Anticommutation bounds for the Kitaev–Ising model on a 12-site fragment of the honeycomb lattice

With Pauli matrices X, Y, Z on 12 sites, H is the sum of
ZᵢZⱼ + 2XᵢXⱼ on i–j = 1–4, 2–3, 5–8, 6–7, 9–10, 11–12
ZᵢZⱼ + 2YᵢYⱼ on i–j = 4–5, 7–9
3ZᵢZⱼ on i–j = 2–5, 4–7, 8–10, 9–11
Bound its lowest eigenvalue E₀.

Bounds, including those on the stars' eigenvalues, are rounded outwards (lower ones down, upper ones up). Percentages come from the printed bounds.

The 20 terms alone give E₀ ≥ −8×1 − 8×2 − 4×3 = −36. If strings P anticommute in pairs, (Σ cP)² = Σ c². Split H into such groups, and add up their minima:
  2X₁X₄ + 2Y₄Y₅ + 3Z₄Z₇ ≥ −√17
  2X₂X₃ + 3Z₂Z₅ ≥ −√13
  2X₅X₈ + Z₄Z₅ ≥ −√5
  Z₆Z₇ + 2Y₇Y₉ ≥ −√5
  2X₆X₇ + Z₇Z₉ ≥ −√5
  2X₉X₁₀ + 3Z₈Z₁₀ ≥ −√13
  2X₁₁X₁₂ + 3Z₉Z₁₁ ≥ −√13
  the 5 terms left, one by one, ≥ −5
So E₀ ≥ −5×1 − √17 − 3×√13 − 3×√5 ≥ −26.648.

Halving some terms between two groups does better:
  X₁X₄ + Z₄Z₅ ≥ −√2
  X₁X₄ + Y₄Y₅ + 1.5Z₄Z₇ ≥ −√4.25
  2X₂X₃ + 1.5Z₂Z₅ ≥ −2.5
  X₅X₈ + Y₄Y₅ + 1.5Z₂Z₅ ≥ −√4.25
  X₅X₈ + 1.5Z₈Z₁₀ ≥ −√3.25
  X₆X₇ + Z₇Z₉ ≥ −√2
  X₆X₇ + Y₇Y₉ + 1.5Z₄Z₇ ≥ −√4.25
  X₉X₁₀ + Y₇Y₉ + 1.5Z₉Z₁₁ ≥ −√4.25
  X₉X₁₀ + 1.5Z₈Z₁₀ ≥ −√3.25
  2X₁₁X₁₂ + 1.5Z₉Z₁₁ ≥ −2.5
  the 6 terms left, one by one, ≥ −6
So E₀ ≥ −6×1 − 2×√2 − 4×√4.25 − 2×2.5 − 2×√3.25 ≥ −25.681.

Or split H into stars, each with half of each of one site's bonds. Their lowest eigenvalues are at least −1.5 for {1,3,6,12}, −2.303 for {2,8,10,11} and −2.95 for {4,5,7,9}, so E₀ ≥ −27.012.

From above, take a stabilizer state with Z₁Z₄ = Z₂Z₃ = Z₅Z₈ = Z₆Z₇ = Z₉Z₁₀ = Z₁₁Z₁₂ = Z₄Z₅ = Z₇Z₉ = Z₂Z₅ = Z₄Z₇ = Z₉Z₁₁ = −1. Then Z₈Z₁₀ = Z₅Z₈·Z₉Z₁₀·Z₄Z₅·Z₇Z₉·Z₄Z₇ = −1. The other 8 terms average 0, as each anticommutes with one of these (X₁X₄ with Z₄Z₅, X₂X₃ with Z₂Z₅, X₅X₈ with Z₄Z₅, X₆X₇ with Z₇Z₉, X₉X₁₀ with Z₇Z₉, X₁₁X₁₂ with Z₉Z₁₁, Y₄Y₅ with Z₁Z₄, Y₇Y₉ with Z₆Z₇). So E₀ ≤ −4×3 − 8×1 = −20.

A Lanczos vector on 4096 states certifies E₀ ≤ −23.68773. Relative to that upper bound, the groups are 8.4% off, the stars 14% and the stabilizer state 16%. A moment bound minimizes ⟨H⟩ requiring only ⟨O†O⟩ ≥ 0, for O in the span of 1 and:
  the 36 single Paulis (50 moments after symmetry): no gain over −36
  the 20 terms, knowing only which anticommute (Lovász): E₀ ≥ −25.201, 6.4% off
  the terms, with their true products (99 moments): E₀ ≥ −25.201, 6.4% off
  + all strings on a site or bond (286 moments, 0.1 s): E₀ ≥ −24.214, 2.2% off
  + products of touching terms (547 moments, 0.3 s): E₀ ≥ −23.751, 0.27% off
  + products of any two terms (2013 moments, 7 s): E₀ ≥ −23.6890, 0.0054% off

Uncertified means of each type of term:
term | Lovász | last relaxation | a ground state
ZZ on 1–4, 2–3, 5–8, … | −0.956 | −0.972 | −0.972
XX | −0.637 | −0.561 | −0.561
ZZ on 4–5, 7–9 | −0.796 | −0.677 | −0.676
YY | −0.356 | −0.261 | −0.261
ZZ on 2–5, 4–7, 8–10, … | −0.733 | −0.728 | −0.727